TM gap above band 1 of a hexagonal photonic crystal of round rods, with plane group p6mm

Light in the plane of an infinite crystal obeys −∇²E = (2πν)² εE, for the field perpendicular to the plane, where ν is 1 over the vacuum wavelength. The cell is spanned by two unit vectors 120° apart. With centres in fractional coordinates, ε = 12 in a disc of radius 0.16 centred at (0, 0); and ε = 1 elsewhere. Bound max ν₁(k) and min ν₂(k) over the Brillouin zone.

Bounds, including that on |k|, are rounded outwards (lower ones down, upper ones up). So are the percentages that bound gap/midgap, which come from the printed bounds on ν.

Wave vectors are listed in the reciprocal basis, so exp(2πi G·r) is periodic for integers G = (h, j), and |G|² = (4/3)[h² + hj + j²]. The discs fill f = π×0.16²/(√3/2) ≈ 0.09287 of the cell. So ε has mean 2.022 and Fourier coefficients 11 × f F S, where F = 2J₁(x)/x at x = 2π|G| × radius, and S is the mean of exp(−2πi G·r) over the centres. These are the first few, with each entry calculated from unrounded values:

G | G² | x | F | S | coefficient
(1, 0) | 4/3 | 1.16 | 0.841 | 1 | 0.859
(1, 1) | 4 | 2.01 | 0.573 | 1 | 0.585
(2, 0) | 16/3 | 2.32 | 0.462 | 1 | 0.472
(2, 1) | 28/3 | 3.07 | 0.203 | 1 | 0.208
(3, 0) | 12 | 3.48 | 0.083 | 1 | 0.085
(2, 2) | 16 | 4.02 | −0.037 | 1 | −0.038
(3, 1) | 52/3 | 4.19 | −0.064 | 1 | −0.065

Write [g] for a function's matrix in the kept plane waves. Ritz's method, with [ε], gives upper bounds. By Cauchy–Schwarz, multiplication by a positive g is at least the operator that is [1/g]⁻¹ on those waves and 0 on the rest. Apply that to g = c − ε, with a constant c > 12. The omitted waves then decouple and see ε = c. So replacing [ε] by c − [1/g]⁻¹ gives lower bounds, so long as each omitted wave has |k + G|² ≥ cν².

For example, at k = (1/2, 0) keep the two waves with |k + G|² = 1/3, the next having 1. The better standing wave puts 0.0929 + 0.0781 of its square in the discs, so its Ritz value is ν² ≈ (1/3)/(0.1710×12 + 0.8290×1), and ν₁ ≤ 0.341. For ν = 0.245, c ≈ 16.66, and the replacement's larger eigenvalue is c − 1/(0.1710×0.21459 + 0.8290×0.063857) ≈ 5.503, at most |k|²/ν² ≈ 5.553. So ν₁ ≥ 0.245 there.

Symmetry and time reversal leave 1/12 of the zone, a triangle with corners Γ = (0, 0), M = (1/2, 0) and K = (1/3, 1/3). There |k| ≤ 0.667, so c = (least omitted |G| − 0.667)²/0.64², rounded down, serves up to ν = 0.64. Where a coarse search puts the edges:

waves | next G² | c | ν₁ at K | ν₂ at M | time
13 | 16/3 | 6.58 | ≤ 0.319, no lower bound | ≤ 0.526, no lower bound | 5 ms
43 | 52/3 | 29.8 | [0.3048, 0.3118] | [0.501, 0.513] | 19 ms
121 | 48 | 95.7 | [0.3105, 0.3116] | [0.5090, 0.5106] | 50 ms
349 | 388/3 | 279 | [0.31128, 0.31150] | [0.51002, 0.51030] | 0.6 s

With 349 waves, the symmetry points and corners have:

k | vacuum ν² | ν₁ | ν₂
Γ | 0, 4/3 (×6) | [0.000, 0.001] | [0.594, 0.595]
M | 1/3 (×2) | [0.297, 0.298] | [0.510, 0.511]
K | 4/9 (×3) | [0.311, 0.312] | [0.571, 0.572]

The quadratic form is convex in k. So on a triangle, the top Ritz value in the centre's lowest state is greatest at a corner, and bounds ν₁ from above. Five triangles give ν₁ ≤ 0.3408, as the worst cell keeps the better bound that the same test gave on a larger cell, from which it was cut:

corners | its ν there | bound kept from a larger cell
Γ, (1/4, 0), (1/6, 1/6) | 0.0306, 0.1963, 0.2261 | –
(1/6, 1/6), (1/3, 1/12), K | 0.2430, 0.2728, 0.3542 | 0.3408 on (1/6, 1/6), M, K
(1/4, 0), (1/3, 1/12), (1/6, 1/6) | 0.1962, 0.2780, 0.2196 | –
(1/4, 0), M, (1/3, 1/12) | 0.2167, 0.3281, 0.2704 | –
(1/3, 1/12), M, K | 0.2871, 0.3037, 0.3301 | –

For ν₂, take the lower-bound form, replace it by its tangent in k at the centre, and add a large penalty, of rank one, on its own lowest state there. The least eigenvalue is then at most ν₂², and concave in k, so it's least at a corner. Five triangles give ν₂ ≥ 0.4794:

corners | its ν there
Γ, (1/4, 0), (1/6, 1/6) | 0.5725, 0.5446, 0.5340
(1/6, 1/6), (1/3, 1/12), K | 0.5233, 0.5181, 0.5301
(1/4, 0), (1/3, 1/12), (1/6, 1/6) | 0.5455, 0.5176, 0.5414
(1/4, 0), M, (1/3, 1/12) | 0.5299, 0.4794, 0.5241
(1/3, 1/12), M, K | 0.5094, 0.4934, 0.5416

Now bisect the worst cell repeatedly, each half keeping its parent's bound if that is better.

triangles | max ν₁ ≤ | min ν₂ ≥ | gap/midgap ≥ | time
1 + 1 | 0.3863 | 0.4541 | 16.1% | 0.1 s
5 + 5 | 0.3408 | 0.4794 | 33.7% | 0.7 s
20 + 20 | 0.3120 | 0.5097 | 48.1% | 3.0 s
80 + 80 | 0.3115 | 0.5100 | 48.3% | 12 s

So 0.3115 < ν < 0.5100 has no TM mode. Conversely ν₁ ≥ 0.31128 at K and ν₂ ≤ 0.5103 at M, which encloses both edges and limits the ratio to 48.5%. Before rounding, the cutoff's uncertainty in those two levels makes up nearly all of the enclosures' combined width. Those two Ritz states hold 89% and 35% of their electric energy where ε = 12.

TE modes fill this gap: band 1 runs from 0 at Γ to above 0.571 at K.

With 151 waves and other sizes:

radius | max ν₁ | min ν₂
0.13 | [0.349, 0.352] | [0.546, 0.549]
0.15 | [0.322, 0.324] | [0.523, 0.525]
0.17 | [0.299, 0.301] | [0.493, 0.495]
0.19 | [0.281, 0.283] | [0.459, 0.462]

Raising ε anywhere lowers every frequency, so 0.352 < ν < 0.459 stays free of TM modes even if each radius errs independently by up to 0.03.